An electron in a layer with image forces and a magnetic field: local-energy bounds

In effective atomic units, H = −½ d²/dz² − 0.25/z + 18(z − 0.25)² acts in the 1D continuum region 0 < z < 1, with ψ = 0 on both walls. The 1/z term is the attraction to an image charge. A magnetic field B = 6 lies in the plane of the walls, and the momentum along them centres its parabola at z = 0.25. Bound E, the lowest level, from both sides.

Bounds, including intermediate ones, are rounded outwards (lower ones down, upper ones up). Gaps and shortfalls come from the printed numbers.

The terms 1.125 − 9z + 18z² are at least 0. Removing the wall at z = 1 lowers every level, to the Coulomb level n = 1, so E ≥ −0.25²/(2·1²) = −0.03125. A share 0.08 of the kinetic energy holds −0.25/z above its level n = 1, −0.03125/0.08. The other 0.92 sees the empty cavity, whose lowest level exceeds 4.934, so E ≥ 0.92·4.934 − 0.03125/0.08 ≥ 4.148. The tangent 0.25/z ≤ (3/32)/z² + 1/6 turns the empty cavity's Bessel order 1/2 into 1/4. That function's first positive zero exceeds 2.78, so E ≥ 2.78²/2 − 1/6 ≥ 3.697.

Put z = x and write ψ = f(x). On 0 < x < 1,
  Hf = [−4x f″ − (2 − 9x + 72x² − 144x³)f]/(8x).
The boundary conditions are f(0) = 0 and f(1) = 0. If f > 0 inside, E lies between the extremes of the local energy e = Hf/f (Barta). For e to stay finite, f needs f″(0) = −½f′(0) and f″(1) = 0.

For f = a₀ + a₁x + a₂x² + a₃x³ + a₄x⁴ that means a₀ = 0, a₁ + 4a₂ = 0, a₀ + a₁ + a₂ + a₃ + a₄ = 0 and a₂ + 3a₃ + 6a₄ = 0, so f = 12x − 3x² − 19x³ + 10x⁴ = x(1 − x)(12 + 9x − 10x²). Then e = (570 − 763x + 990x² + 2016x³ − 1440x⁴)/(96 + 72x − 80x²), which is least near x = 0.28 and greatest at x = 1, so 4.2 ≤ E ≤ 1373/88.

Degree 5 allows:
  f = x(1 − x)(4 + 3x − 10x² + 5x³) = 4x − x² − 13x³ + 15x⁴ − 5x⁵,
  f′ = 4 − 2x − 39x² + 60x³ − 25x⁴,
  f″ = −2 − 78x + 180x² − 100x³,
  8x·Hf = 350x² − 991x³ + 901x⁴ + 937x⁵ − 2997x⁶ + 2520x⁷ − 720x⁸,
  e = (350 − 641x + 260x² + 1197x³ − 1800x⁴ + 720x⁵)/(32 + 24x − 80x² + 40x³).
Expand both polynomials in x^j(1 − x)^(5 − j):
j | numerator | denominator | ratio
0 | 350 | 32 | 10.94
1 | 1109 | 184 | 6.03
2 | 1196 | 336 | 3.56
3 | 1631 | 264 | 6.18
4 | 560 | 96 | 5.83
5 | 86 | 16 | 5.38
The denominators are positive, so f has no other zero and e is a weighted mean of the ratios. Rows 2 and 0, rounded outwards, prove 3.55 ≤ E ≤ 10.94. Subdivision sharpens that to 5.30 ≤ E ≤ 10.94, with e least near x = 0.53.

Degree 7 does better:
  f = x(1 − x)(12 + 9x − 9x² − 33x³ + 39x⁴ − 11x⁵) = 12x − 3x² − 18x³ − 24x⁴ + 72x⁵ − 50x⁶ + 11x⁷,
  f′ = 12 − 6x − 54x² − 96x³ + 360x⁴ − 300x⁵ + 77x⁶,
  f″ = −6 − 108x − 288x² + 1440x³ − 1500x⁴ + 462x⁵,
  8x·Hf = 546x² + 297x³ − 3930x⁴ + 6504x⁵ − 1964x⁶ − 9112x⁷ + 14067x⁸ − 7992x⁹ + 1584x¹⁰,
  e = (546 + 843x − 3087x² + 3417x³ + 1453x⁴ − 7659x⁵ + 6408x⁶ − 1584x⁷)/(96 + 72x − 72x² − 264x³ + 312x⁴ − 88x⁵).
Expand both polynomials in x^j(1 − x)^(7 − j):
j | numerator | denominator | ratio
0 | 546 | 96 | 5.69
1 | 4665 | 744 | 6.27
2 | 13437 | 2376 | 5.66
3 | 19737 | 3816 | 5.17
4 | 20221 | 3336 | 6.06
5 | 10443 | 1640 | 6.37
6 | 2562 | 448 | 5.72
7 | 337 | 56 | 6.02
Rows 3 and 5 prove 5.17 ≤ E ≤ 6.37. Subdivision sharpens that to 5.68 ≤ E ≤ 6.02, with e least at x = 0.

The next level is Δ ≈ 15.6 higher. Polynomials fitted to flatten e about a numerical solution's energy, checked exactly, give:
degree | lower | upper | gap/Δ | seconds
6 | 5.1 | 6.8 | 0.11 | 0.009
8 | 5.72 | 5.90 | 0.012 | 0.01
10 | 5.7976 | 5.8056 | 5.1e-4 | 0.02
12 | 5.80127 | 5.80169 | 2.7e-5 | 0.02
15 | 5.8014780 | 5.8014796 | 1.0e-7 | 0.02

At E ≈ 5.801 the eigenfunction's series begins x − 0.25x² − 1.54x³ − 1.24x⁴ + 2.78x⁵, and f/12 begins x − 0.25x² − 1.5x³ − 2x⁴ + 6x⁵. The printed f of degree 7 has ⟨z⟩ ≈ 0.4581, against 0.4569 for the eigenfunction (both uncertified). Its bounds are 0.022 Δ apart, while its mean energy is only 1.9e-5 Δ above E (from unrounded values). The comparison bounds fall short of the best upper bound by 0.37 Δ (free atom), 0.11 Δ (shared kinetic energy) and 0.13 Δ (inverse-square tangent).

Local-energy bounds on the same level as the outer wall moves:
outer wall's z | lower | upper
0.7 | 9.643 | 9.644
0.9 | 6.491 | 6.492
1 | 5.801 | 5.802
1.3 | 5.143 | 5.144